Cutting guanine into fragments: lower bounds in the Hubbard model

The molecule is C₅H₅N₅O, with the SMILES NC1=NC2=C(N=CN2)C(=O)N1. Its 11 heavy atoms, numbered in that order, have one π orbital each, and the 12 bonds are 1–2–…–8, 9–10, 2–11, 4–8, 5–9 and 9–11. The Hamiltonian is H = −t Σ hᵢⱼ + Σ εᵢnᵢ + U Σ nᵢ↑nᵢ↓, where hᵢⱼ = Σσ (c†ᵢσ cⱼσ + h.c.) hops along a bond. Here t = 1 and U = 3, so energies are in units of t. The site energy εᵢ is −3 on nitrogens 1, 8 and 11, −0.5 on nitrogens 3 and 6, −1 on oxygen 10, and 0 elsewhere.

We bound E₀, the lowest energy of this finite lattice model with 14 π electrons, using interacting pieces of at most six atoms.

Bounds are rounded outwards (lower ones down, upper ones up). Gaps and percentages come from the printed numbers.

From above, the best determinant found, which breaks spin symmetry with |n↑ − n↓| up to 0.50, gives −17.108 and a Lanczos vector of spin 0 over 108,900 determinants gives E₀ ≤ −18.146, with a hopping energy of −11.7. For a lower bound, put xᵢ = nᵢ − 1 and qᵢ = xᵢ²/2. Since Σxᵢ = 3, the on-site terms equal 3Σqᵢ − 3x₁ − 0.5x₃ − 0.5x₆ − 3x₈ − x₁₀ − 3x₁₁ − 6.5, and any multiple μ(Σxᵢ − 3) can be subtracted. If H is cut into pieces, E₀ is at least the sum of their lowest eigenvalues, each taken over all electron numbers N and spins S (Anderson's bound).

Start with the pentagons and hexagons with linking pieces. A linking piece is a bond that those rings miss, with its neighbours if that makes at most six. Each term is shared equally among those of the four pieces that contain it. Here μ = 0.6, which leaves a constant of −4.7.

piece | how many | N, S | energy ≥
−h₁₂ − 0.5(h₂₃ + h₂,₁₁) + 3q₁ + 1.5(q₂ + q₃) + q₁₁ − 3.6x₁ − 0.3x₂ − 0.55x₃ − 1.2x₁₁ | 1 | 6, 0 | −3.897
−0.5(h₂₃ + h₂,₁₁ + h₄₅ + h₅₉ + h₉,₁₁) − h₃₄ + 1.5(q₂ + q₃ + q₄ + q₉) + q₅ + q₁₁ − 0.3(x₂ + x₄ + x₉) − 0.55x₃ − 0.2x₅ − 1.2x₁₁ | 1 | 7, 1/2 | −3.340
−0.5h₄₅ − (h₄₈ + h₅₆ + h₆₇ + h₇₈) + 1.5q₄ + q₅ + 3(q₆ + q₇ + q₈) − 0.3x₄ − 0.2x₅ − 1.1x₆ − 0.6x₇ − 3.6x₈ | 1 | 6, 0 | −5.205
−0.5(h₅₉ + h₉,₁₁) − h₉,₁₀ + q₅ + q₁₁ + 1.5q₉ + 3q₁₀ − 0.2x₅ − 0.3x₉ − 1.6x₁₀ − 1.2x₁₁ | 1 | 5, 1/2 | −2.398

So E₀ ≥ −4.7 − 3.897 − 3.340 − 5.205 − 2.398 = −19.540. The pieces' ground states disagree: ⟨h₅₉⟩ is 0.68 in {5, 9, 10, 11} but 1.54 in {2, 3, 4, 5, 9, 11} (the trial state has 0.78), and ⟨q₅⟩ is 0.050 in {5, 9, 10, 11} but 0.189 in {4, 5, 6, 7, 8} (the trial state has 0.172). Moving a little of a term to the piece where it contributes the higher energy raises the sum.

The next table tunes the shares, then adds a free-electron piece that spans the whole graph (its minimum is −Σ|one-electron levels|), and then lets overlapping pieces trade terms Sᵢ·Sⱼ, xᵢxⱼ and longer hops that cancel in the sum. Each entry has its own tuned μ. A piece that lies inside a larger one is dropped.

pieces | how many | atoms in each | equal | tuned | free piece | trades | gap/hopping energy | seconds
bonds | 12 | 2 | −23.884 | −23.418 | −20.584 | −20.584 | 21% | 2.7
stars (an atom and its neighbours) | 9 | 3–4 | −20.301 | −19.338 | −19.201 | −18.853 | 6.0% | 4.2
connected triples | 17 | 3 | −21.456 | −20.087 | −19.636 | −19.295 | 9.8% | 5.3
pentagons and hexagons with linking pieces | 4 | 4–6 | −19.512 | −18.927 | −18.893 | −18.782 | 5.4% | 7.9
connected sets of four | 26 | 4 | −20.571 | −19.020 | −19.008 | −18.716 | 4.9% | 25
bonds with all their neighbours | 10 | 4–6 | −19.737 | −18.636 | −18.636 | −18.386 | 2.1% | 37

For the bonds with all their neighbours, the three steps remove 69%, 0% and 16% of the equal shares' gap. The connected sets of four end above the pentagons and hexagons with linking pieces, although the latter have up to six atoms.

Here is a whole certificate on the bonds with all their neighbours, with the shares from the column “tuned” rounded. Here μ = 0.35, which leaves a constant of −5.45. Three pieces are left with no terms. A piece's slack is its mean in the trial state less its bound.

piece | copies | N, S | energy ≥ | slack
−(h₁₂ + h₂₃) − 0.42h₂,₁₁ − 0.57h₃₄ + 3q₁ + 2.93q₂ + 2.87q₃ + 0.14q₄ + 0.48q₁₁ − 3.35x₁ − 0.16x₂ − 0.8x₃ − 0.09x₄ − 0.51x₁₁ | 1 | 6, 0 | −3.926 | 0.097
−0.58h₂,₁₁ − 0.45h₅₉ − 0.72h₉,₁₀ − 0.96h₉,₁₁ + 0.07q₂ + 0.16q₅ + 2.27q₉ + 2.11q₁₀ + 2.54q₁₁ − 0.19(x₂ + x₉) − 0.02x₅ − 0.83x₁₀ − 2.85x₁₁ | 1 | 7, 1/2 | −3.166 | 0.083
−0.01(h₄₅ + h₅₆ + h₅₉) + 0.02q₄ + 0.04q₅ | 1 | tie, 3 to 5 electrons | −0.025 | 0.006
−0.43h₃₄ − 0.47h₄₅ − h₄₈ − 0.59h₇₈ + 0.13(q₃ + q₅) + 2.56q₄ + 0.21q₇ + 2.67q₈ − 0.05x₃ − 0.22x₄ − 0.11x₇ − 2.92x₈ | 1 | 6, 0 | −2.959 | 0.123
−0.19h₄₅ − 0.24h₅₆ − 0.15h₅₉ − 0.1h₆₇ + 0.07q₄ + 1.01q₅ + 0.46q₆ + 0.15q₇ + 0.02q₉ − 0.01(x₄ + x₉) − 0.11x₅ − 0.2x₆ − 0.08x₇ | 1 | 6, 0 | −0.515 | 0.056
−0.33h₄₅ − 0.29h₅₆ − 0.39h₅₉ − 0.28h₉,₁₀ − 0.04h₉,₁₁ + 0.21q₄ + 1.74q₅ + 0.2q₆ + 0.71q₉ + 0.89q₁₀ − 0.02q₁₁ − 0.03x₄ − 0.17x₅ − 0.06x₆ − 0.15x₉ − 0.52x₁₀ + 0.01x₁₁ | 1 | 6, 0 | −1.012 | 0.093
−0.46h₅₆ − 0.9h₆₇ − 0.41h₇₈ − 0.08q₅ + 2.34q₆ + 2.64q₇ + 0.33q₈ − 0.05x₅ − 0.59x₆ − 0.16x₇ − 0.43x₈ | 1 | 6, 0 | −1.602 | 0.050

So E₀ ≥ −5.45 − 3.926 − 3.166 − 0.025 − 2.959 − 0.515 − 1.012 − 1.602 = −18.655. The slacks add up to 0.508, which is this certificate's gap up to rounding, and 24% of that lies in the piece on {3, 4, 5, 7, 8}. The best entry in the table of all the cuts gives −18.386 ≤ E₀ ≤ −18.146.